The spin of six strongly repelling electrons on a seven-site cluster with 16 bonds

The seven sites have one orbital each, and the 16 bonds are 1–2–…–7, 1–4, 1–6, 1–7, 2–6, 2–7, 3–6, 3–7, 4–6, 4–7 and 5–7. The Hamiltonian is H = −t Σ hᵢⱼ + U Σ nᵢ↑nᵢ↓, where hᵢⱼ = Σσ (c†ᵢσ cⱼσ + h.c.) hops along a bond. Here t = −1, so energies are in units of |t|.

This finite Hubbard model holds six electrons, and E(S) is its lowest energy with total spin S. Which spin does the ground state have at large U, and from which U on can that be proved?

Each U that suffices for the proof is rounded up, as are bounds marked ≤, and any U up to which a trial state wins is rounded down. Ratios and percentages come from the printed numbers.

The one-electron levels are −2.23171, −1.68002, −1, −0.50249, 0, 0.67149 and 4.74274. The fully polarized state fills the lowest six, for an energy of −4.7427 at any U. There is one hole, and the product of the matrix elements −t is positive around every loop, so Nagaoka's theorem puts that state among the lowest at U = ∞. Let T be the hopping, P project on states with no doubly occupied site, and Q = 1 − P. At U = ∞ only PTP is left.

S | multiplets in P | in Q | lowest of T | lowest of PTP
0 | 35 | 455 | −9.8235 | −3.5083
1 | 63 | 525 | −9.3260 | −4.0364
2 | 35 | 105 | −7.6459 | −4.4990
3 | 7 | 0 | −4.7427 | −4.7427

The septet wins at U = ∞, and since that state feels no repulsion, its energy E* ≈ −4.7427 is an upper bound at every U. For another spin, let γ be the height of PTP above E*, and κ the depth of T below E*, so that Q(H − E*)Q ≥ U − κ. With B = QTP, the Schur complement shows that this spin lies above E* once U > κ + ‖B(PTP − E*)⁻¹B†‖, and more crudely once U > κ + ‖B‖²/γ. For S = 2 the crude value is about 2.9032 + 20.00/0.2437. Keeping all of QHQ gives the exact U at which the spin passes E*. Each value is rounded up and verified (0.4 s in all), and covers every larger U.

S | κ | γ | ‖B‖² | U that suffices: crude | with the resolvent | with all of QHQ
0 | 5.0808 | 1.2344 | 30.11 | 29.5 | 17.2 | 10.1
1 | 4.5833 | 0.7063 | 27.01 | 42.9 | 20.5 | 14.2
2 | 2.9032 | 0.2437 | 20.00 | 85.0 | 24.3 | 19.8

So the ground state is a septet for every U ≥ 19.8. The crude test asks for 4.3 times that, and the resolvent for 1.23 times. Trial states show where full polarization fails. Moving the top electron to the lowest orbital with its spin reversed gains 2.9032, and costs U times the double occupancy Σ⟨nᵢ↑⟩⟨nᵢ↓⟩ = 2×0.8299×0.2524 + 0.5456×0.0632 + 0.7012×0.1815 + 0.5084×0.1519 + 2×0.7925×0.0493 ≈ 0.736. A Gutzwiller factor g on the doubly occupied amplitudes trades one for the other.

g | ⟨T⟩ − E* ≤ | double occupancy ≤ | beats E* for U <
1 | −2.9032 | 0.73605 | 3.94
0.7 | −2.7276 | 0.57741 | 4.72
0.5 | −2.2232 | 0.41077 | 5.41
0.3 | −1.0953 | 0.20062 | 5.45
0.2 | −0.2456 | 0.10035 | 2.44
0.1 | 0.7340 | 0.02713 | never

The best state with one reversed spin beats E* up to U = 19.7. The threshold for full polarization therefore lies between 19.7 and 19.8. The table's best Gutzwiller state gets to 28% of the latter. Uncertified values of E(S) − E*, for the spins that depend on U, are:

U | S = 0 | S = 1 | S = 2
0.5 | −4.300 | −4.028 | −2.546
1 | −3.567 | −3.516 | −2.215
2 | −2.575 | −2.634 | −1.644
5 | −0.984 | −1.089 | −0.672
10 | −0.011 | −0.277 | −0.225
20 | 0.582 | 0.203 | 0.003
50 | 0.968 | 0.508 | 0.146

Other electron numbers N < 7 go the same way. Near ties at U = ∞ are left undecided.

N | E* | other S | κ | γ | ‖B‖² | U with the resolvent | with all of QHQ
2 | −3.9117 (S = 1) | 0 | 0.5517 | 0.2341 | 19.61 | 12.9 | 8.4
3 | −5.0694 (S = 1/2) | 3/2 | −0.1577 | 0.1577 | 0.00 | 0 | 0
4 | −5.709 (S = 0 or 1, within 0.01) | – | – | – | – | – | –
5 | −5.4686 (S = 3/2) | 1/2 | 3.3549 | 0.2635 | 28.25 | 28.7 | 23.1
5 | the same | 5/2 | −0.0544 | 0.0544 | 0.00 | 0 | 0